Temple's inequality for a sech-type well in three-dimensional hyperbolic space

(a) A particle in three-dimensional hyperbolic space of curvature −1 has H = −∇² + V with V = sech²r − 12 sech⁴r (ħ²/2m = 1), where r is the distance from a fixed point. E₀ is its lowest energy. Enclose E₀ from the mean and variance of H in simple states, with a proved bound on the next level.
(b) As in (a), with V = sech²r − 20 sech⁴r.
(c) As in (a), with V = sech²r − 36 sech⁴r.

Bounds are rounded outwards (lower ones down, upper ones up), and energy variances are rounded up. Gaps and percentages come from the rounded numbers as printed.

(a) The ground state has no node, so work among radial states. Here ∇²ψ = ψ″ + 2ψ′ coth r, with weight sinh²r. Put y = sech²r ∈ (0, 1], so that y′ = −2y tanh r, tanh²r = 1 − y and V = y − 12y².

Let E₁ be the bottom of the rest of the spectrum in this sector. The Pöschl–Teller potential V₀ = −12y has levels eₙ = 1 − (2 − 2n)² for n < 1, and a continuum from 1. Since
  V − V₀ = 13y − 12y² = y(13 − 12y) ≥ 0
min–max gives E₁ ≥ 1.

If E₁ ≥ ρ, then (H − E₀)(H − ρ) ≥ 0, so a state of mean energy η < ρ and variance σ² gives Temple's bounds η − σ²/(ρ − η) ≤ E₀ ≤ η. Take ρ = 1.

For ψ = φ = sech³r, (H + 3)ψ = (13y − 12y²)φ. Averaging over the normalized φ², ⟨yⁿ⁺¹⟩/⟨yⁿ⟩ = 2(n + 2)/(2n + 7), so ⟨y⟩ = 4/7, ⟨y²⟩ = 8/21, ⟨y³⟩ = 64/231 and ⟨y⁴⟩ = 640/3003. Then
  (ψ, (H + 3)ψ) = ⟨13y − 12y²⟩ = 52/7 − 32/7 = 20/7
  ‖(H + 3)ψ‖² = ⟨169y² − 312y³ + 144y⁴⟩ = 1352/21 − 6656/77 + 30720/1001 = 25912/3003
so η = −3 + 20/7 = −1/7 and σ² = 25912/3003 − (20/7)² < 0.466. Thus E₀ ≥ −1/7 − 0.466/(1 + 1/7) > −0.5507.

For ψ = (1 + 7y/4)φ with φ = sech²r, Hψ = (−7y + 99y²/4 − 21y³)φ. Averaging over the normalized φ², ⟨yⁿ⁺¹⟩/⟨yⁿ⟩ = 2(n + 1)/(2n + 5), so ⟨y⟩ = 2/5, ⟨y²⟩ = 8/35, ⟨y³⟩ = 16/105, ⟨y⁴⟩ = 128/1155, ⟨y⁵⟩ = 256/3003 and ⟨y⁶⟩ = 1024/15015. Then
  ‖ψ‖² = ⟨1 + 7y/2 + 49y²/16⟩ = 1 + 7/5 + 7/10 = 31/10
  (ψ, Hψ) = ⟨−7y + 25y²/2 + 357y³/16 − 147y⁴/4⟩ = −14/5 + 20/7 + 17/5 − 224/55 = −237/385
  ‖Hψ‖² = ⟨49y² − 693y³/2 + 14505y⁴/16 − 2079y⁵/2 + 441y⁶⟩ = 56/5 − 264/5 + 7736/77 − 1152/13 + 21504/715 = 328/1001
so η = (−237/385)/(31/10) = −474/2387 and σ² = (328/1001)/(31/10) − (474/2387)² < 0.0663. Thus E₀ ≥ −474/2387 − 0.0663/(1 + 474/2387) > −0.2539.

So −0.2539 ≤ E₀ ≤ −0.1985, a gap of 4.6% of the binding energy (1.20 below the continuum at 1). Numerically (uncertified) E₀ ≈ −0.20170. On the same scale the lower bounds −0.5507 and −0.2539 miss it by 29% and 4.4%, and the upper bounds −0.1428 and −0.1985 by 4.9% and 0.27%. By Eckart's inequality the last state has a squared overlap of at least (ρ − η)/(ρ − E₀) ≥ (2861/2387)/(1 + 0.2539) ≥ 0.955 with the true one.

(b) Put y = sech²r ∈ (0, 1], so that y′ = −2y tanh r, tanh²r = 1 − y and V = y − 20y².

The Pöschl–Teller potential V₀ = −20y has levels eₙ = 1 − (3 − 2n)² for n < 3/2, and a continuum from 1. Since
  V − V₀ = 21y − 20y² = y(21 − 20y) ≥ 0
min–max gives E₁ ≥ 0.

Take ρ = 0.

For ψ = φ = (sech r)^(9/2), (H + 45/4)ψ = (103y/4 − 20y²)φ. Averaging over the normalized φ², ⟨yⁿ⁺¹⟩/⟨yⁿ⟩ = (2n + 7)/(2(n + 5)), so ⟨y⟩ = 7/10, ⟨y²⟩ = 21/40, ⟨y³⟩ = 33/80 and ⟨y⁴⟩ = 429/1280. Then
  (ψ, (H + 45/4)ψ) = ⟨103y/4 − 20y²⟩ = 721/40 − 21/2 = 301/40
  ‖(H + 45/4)ψ‖² = ⟨10609y²/16 − 1030y³ + 400y⁴⟩ = 222789/640 − 3399/8 + 2145/16 = 36669/640
so η = −45/4 + 301/40 = −149/40 and σ² = 36669/640 − (301/40)² = 2143/3200. Thus E₀ ≥ −149/40 − (2143/3200)/(149/40) = −9309/2384 > −3.905.

For ψ = (1 + y)φ with φ = (sech r)^(7/2), (H + 4)ψ = (−5/4 + 3y/2 + 67y²/4 − 20y³)φ. Averaging over the normalized φ², ⟨yⁿ⁺¹⟩/⟨yⁿ⟩ = (2n + 5)/(2(n + 4)), so ⟨y⟩ = 5/8, ⟨y²⟩ = 7/16, ⟨y³⟩ = 21/64, ⟨y⁴⟩ = 33/128, ⟨y⁵⟩ = 429/2048 and ⟨y⁶⟩ = 715/4096. Then
  ‖ψ‖² = ⟨1 + 2y + y²⟩ = 1 + 5/4 + 7/16 = 43/16
  (ψ, (H + 4)ψ) = ⟨−5/4 + y/4 + 73y²/4 − 13y³/4 − 20y⁴⟩ = −5/4 + 5/32 + 511/64 − 273/256 − 165/32 = 171/256
  ‖(H + 4)ψ‖² = ⟨25/16 − 15y/4 − 317y²/8 + 401y³/4 + 3529y⁴/16 − 670y⁵ + 400y⁶⟩ = 25/16 − 75/32 − 2219/128 + 8421/256 + 116457/2048 − 143715/1024 + 17875/256 = 2291/2048
so η = −4 + (171/256)/(43/16) = −2581/688 and σ² = (2291/2048)/(43/16) − (171/688)² < 0.355. Thus E₀ ≥ −2581/688 − 0.355/(2581/688) > −3.847.

So −3.847 ≤ E₀ ≤ −3.751, a gap of 2.0% of the binding energy (4.77 below the continuum at 1). Numerically (uncertified) E₀ ≈ −3.7671. On the same scale the lower bounds −3.905 and −3.847 miss it by 2.9% and 1.7%, and the upper bounds −3.725 and −3.751 by 0.88% and 0.34%. By Eckart's inequality the last state has a squared overlap of at least (ρ − η)/(ρ − E₀) ≥ (2581/688)/(3.847) ≥ 0.975 with the true one.

(c) Put y = sech²r ∈ (0, 1], so that y′ = −2y tanh r, tanh²r = 1 − y and V = y − 36y².

The Pöschl–Teller potential V₀ = −143y/4 has levels eₙ = 1 − (9/2 − 2n)² for n < 9/4, and a continuum from 1. Since
  V − V₀ = 147y/4 − 36y² = y(147/4 − 36y) ≥ 0
min–max gives E₁ ≥ −21/4.

Take ρ = −21/4.

For ψ = φ = sech⁷r, (H + 35)ψ = (57y − 36y²)φ. Averaging over the normalized φ², ⟨yⁿ⁺¹⟩/⟨yⁿ⟩ = 2(n + 6)/(2n + 15), so ⟨y⟩ = 4/5, ⟨y²⟩ = 56/85, ⟨y³⟩ = 896/1615 and ⟨y⁴⟩ = 768/1615. Then
  (ψ, (H + 35)ψ) = ⟨57y − 36y²⟩ = 228/5 − 2016/85 = 372/17
  ‖(H + 35)ψ‖² = ⟨3249y² − 4104y³ + 1296y⁴⟩ = 181944/85 − 193536/85 + 995328/1615 = 155016/323
so η = −35 + 372/17 = −223/17 and σ² = 155016/323 − (372/17)² = 5976/5491. Thus E₀ ≥ −223/17 − (5976/5491)/(−21/4 + 223/17) > −13.256.

So −13.256 ≤ E₀ ≤ −13.117, a gap of 0.98% of the binding energy (14.2 below the continuum at 1). Numerically (uncertified) E₀ ≈ −13.1727. On the same scale the lower bound misses it by 0.59%, and the upper by 0.39%. By Eckart's inequality this state has a squared overlap of at least (ρ − η)/(ρ − E₀) ≥ (535/68)/(−21/4 + 13.256) ≥ 0.982 with the true one.